Charge transfer with four strictly correlated electrons on 8 sites of a triangular lattice

A finite lattice model has four electrons, at most one per site. Along two unit vectors at 60°, the sites are A (2,0), B (3,0), C (1,1), D (1,2), E (2,2), F (3,2), G (0,3), H (1,3):

   A B
  C
   D E F
  G H

The Coulomb pair energy 100/r is rounded to w = 100, 58, 50, 38, 33 at squared distances r² = 1, 3, 4, 7, 9. For 0 ≤ x ≤ 0.9 the mean occupations are ρ = A 0.1 + x, B 0.2, C 0.4, D 0.6, E 0.5, F 0.3, G 0.9, H 1 − x. A plan is a mixture of configurations (lists of occupied sites) with these means, and V(x) is the least mean repulsion of any plan.

The pair energies are
    B   C   D   E   F   G   H
A 100 100  58  50  38  38  38
B      58  50  58  50  33  38
C         100  58  38  58  50
D             100  50 100 100
E                 100  58 100
F                      38  58
G                         100

Lower bounds. For a potential u on the sites, let c be the least of repulsion minus summed u over the 70 configurations. Averaging over a plan gives V(x) ≥ c + Σ u_i ρ_i(x), a line of slope u_A − u_H. Each u below is optimal at the stated x, and a configuration that attains c is in brackets.
1. At x = 0, u = (5, 0, 45, 171, 129, 25, 109, 151) has c = 404 − 414 = −10 (ADEG) and Σuρ = 442.2 − 146x, so V ≥ 432.2 − 146x.
2. At x = 0.9, u = (96, 57, 86, 128, 82, 0, 91, 96) has c = 379 − 372 = 7 (ABDG) and Σuρ = 351.1, so V ≥ 358.1.
3. Lines 1 and 2 cross at x ≈ 0.51, where u = (39, 0, 79, 121, 87, 5, 81, 101) has c = 362 − 286 = 76 (ACEG) and Σuρ = 327 − 62x, so V ≥ 403 − 62x.
4. Lines 1 and 3 cross at x ≈ 0.35, where u = (5, 0, 45, 129, 87, 5, 89, 109) has c = 404 − 310 = 94 (ADEG) and Σuρ = 330 − 104x, so V ≥ 424 − 104x.
5. Lines 2 and 3 cross at x ≈ 0.72, where u = (81, 42, 74, 116, 82, 0, 76, 96) has c = 384 − 335 = 49 (ABDH) and Σuρ = 321.1 − 15x, so V ≥ 370.1 − 15x.
6. Lines 1 and 4 cross at x ≈ 0.20, where u = (5, 0, 45, 149, 107, 25, 109, 129) has c = 404 − 370 = 34 (ADEG) and Σuρ = 396 − 124x, so V ≥ 430 − 124x.

Upper bounds. At both ends, and wherever the highest line changes, a plan attains it:
x = 0: 0.4 CEGH + 0.3 DFGH + 0.2 BDGH + 0.1 ADEH costs 0.4·424 + 0.3·446 + 0.2·421 + 0.1·446 = 432.2.
Lines 1 and 6, x = 2.2/22 = 0.1: 0.4 CEGH + 0.2 BDGH + 0.2 DFGH + 0.1 ADEG + 0.1 ADFH costs 0.4·424 + 0.2·421 + 0.2·446 + 0.1·404 + 0.1·342 = 417.6.
Lines 6 and 4, x = 6/20 = 0.3: 0.3 ADEG + 0.2 BDGH + 0.2 CEGH + 0.2 CFGH + 0.1 ADFH costs 0.3·404 + 0.2·421 + 0.2·424 + 0.2·342 + 0.1·342 = 392.8.
Lines 4 and 3, x = 21/42 = 0.5: 0.5 ADEG + 0.2 BCGH + 0.2 CFGH + 0.1 ADFH costs 0.5·404 + 0.2·337 + 0.2·342 + 0.1·342 = 372.
Lines 3 and 5, x = 32.9/47 = 0.7: 0.3 ADEG + 0.2 ACEG + 0.2 ADFG + 0.2 BCGH + 0.1 ADFH costs 0.3·404 + 0.2·362 + 0.2·322 + 0.2·337 + 0.1·342 = 359.6.
Lines 5 and 2, x = 12/15 = 0.8: 0.3 ACEG + 0.3 ADFG + 0.2 ADEG + 0.1 ABDH + 0.1 BCGH costs 0.3·362 + 0.3·322 + 0.2·404 + 0.1·384 + 0.1·337 = 358.1.
x = 0.9: 0.4 ACEG + 0.3 ADFG + 0.1 ABDG + 0.1 ABDH + 0.1 ADEG costs 0.4·362 + 0.3·322 + 0.1·379 + 0.1·384 + 0.1·404 = 358.1.
Mixing neighbouring plans attains it in between, so V is exact throughout. Its greatest sag below its end-to-end chord is 19.03, and relative to that the largest gap was 71% with 2 lines, 34% with 3 and 11% with 4 or 5.

At a kink two potentials are optimal, so their difference stops a combination of counts n from fluctuating:
x | slope | in every optimal plan
0.1 | −146 → −124 | n(DEH) = 2
0.3 | −124 → −104 | n(ABC) = 1
0.5 | −104 → −62 | 21n(AC) + 4n(BEF) = 25
0.7 | −62 → −15 | n(AB) = 1
0.8 | −15 → 0 | 5n(ABG) + 4n(CD) = 14
For any bias b between −62 and −15, V(x) − bx is least at x = 0.7.